A sum of squares for free fermions on a square pyramid

The c are fermion operators, and n = c†c. There are N particles. Enclose the lowest eigenvalue E₀ of
  H = 3n₅ − (2c†₁c₂ + 2c†₁c₄ + c†₁c₅ + 2c†₂c₃ + c†₂c₅ + 2c†₃c₄ + c†₃c₅ + c†₄c₅ + h.c.); N = 2

Bounds are rounded outwards (lower ones down, upper ones up). Unless stated otherwise, percentages come from the rounded numbers as printed.

The aim is to write the energy as a constant plus squares A†A, whose means cannot be negative. H is unchanged by complex conjugation and the site permutations (1 2 3 4) and (1 3). Average the ground state over the group that these generate, and write ≃ between operators that then have equal means. Then H ≃ 3n₅ − 16c†₁c₂ − 8c†₁c₅. Take
  A₁ = 5c₁ − 7c₂ + 3c₃ − 7c₄ + 9c₅
    A₁†A₁ = 25n₁ + 49n₂ + 9n₃ + 49n₄ + 81n₅ − (35c†₁c₂ − 15c†₁c₃ + 35c†₁c₄ − 45c†₁c₅ + 21c†₂c₃ − 49c†₂c₄ + 63c†₂c₅ + 21c†₃c₄ − 27c†₃c₅ + 63c†₄c₅ + h.c.) ≃ 132n₁ + 81n₅ − 224c†₁c₂ + 128c†₁c₃ − 108c†₁c₅
  A₂ = 2c†₁ + 2c†₂ + 2c†₃ + 2c†₄ + c†₅
    A₂†A₂ = 17 − 4n₁ − 4n₂ − 4n₃ − 4n₄ − n₅ − (4c†₁c₂ + 4c†₁c₃ + 4c†₁c₄ + 2c†₁c₅ + 4c†₂c₃ + 4c†₂c₄ + 2c†₂c₅ + 4c†₃c₄ + 2c†₃c₅ + 2c†₄c₅ + h.c.) ≃ 17 − 16n₁ − n₅ − 32c†₁c₂ − 16c†₁c₃ − 16c†₁c₅
  (Σn − 2) ≃ −2 + 4n₁ + n₅, whose mean is 0
Let W = A₁†A₁ + 8A₂†A₂ − (Σn − 2), and compare it with the energy term by term:
operator | coefficient in W | in 30H
c†₁c₂ | −224 + 8·(−32) = −480 | −480
c†₁c₅ | −108 + 8·(−16) = −236 | −240
n₅ | 81 + 8·(−1) − 1 = 72 | 90
n₁ | 132 + 8·(−16) − 4 = 0 | 0
c†₁c₃ | 128 + 8·(−16) = 0 | 0
1 | 8·17 + 2 = 138 | 0
So 30H ≃ W − 138 + 18n₅ − 4c†₁c₅. As ⟨W⟩ ≥ 0 and products of n's have means in [0, 1] and the other terms in [−½, ½], E₀ ≥ (−138 − 2)/30 = −14/3 ≥ −4.6667.

For an upper bound, take the state (unnormalized; a ket lists its sites' occupations, and its own creation operators stand in the order of those sites):
  2|11000⟩ + 4|10100⟩ + 2|10010⟩ + |10001⟩ + 2|01100⟩ − 2|00110⟩ − |00101⟩ on sites 1, 2, 3, 4 and 5, with ⟨c†₁c₂⟩ = ⟨c†₁c₄⟩ = ⟨c†₂c₃⟩ = ⟨c†₃c₄⟩ = 4/17, ⟨c†₁c₅⟩ = ⟨c†₂c₅⟩ = ⟨c†₃c₅⟩ = ⟨c†₄c₅⟩ = 2/17, ⟨n₅⟩ = 1/17
This gives −16·(4/17) − 8·(2/17) = −80/17 from the hopping and 3·(1/17) = 3/17 from the site terms. So ⟨H⟩ = −77/17 ≤ −4.5294.

Hence −4.6667 ≤ E₀ ≤ −4.5294, a gap of 2.9% of the energy that the trial state gains by hopping (4.706). Numerically (uncertified) E₀ ≈ −4.5311, so the lower bound has 99% of the slack. Of the unrounded lower bound's slack in the ground state, in shares rounded to add up, the squares in turn hold 33%, 1%, and the leftover terms 66%.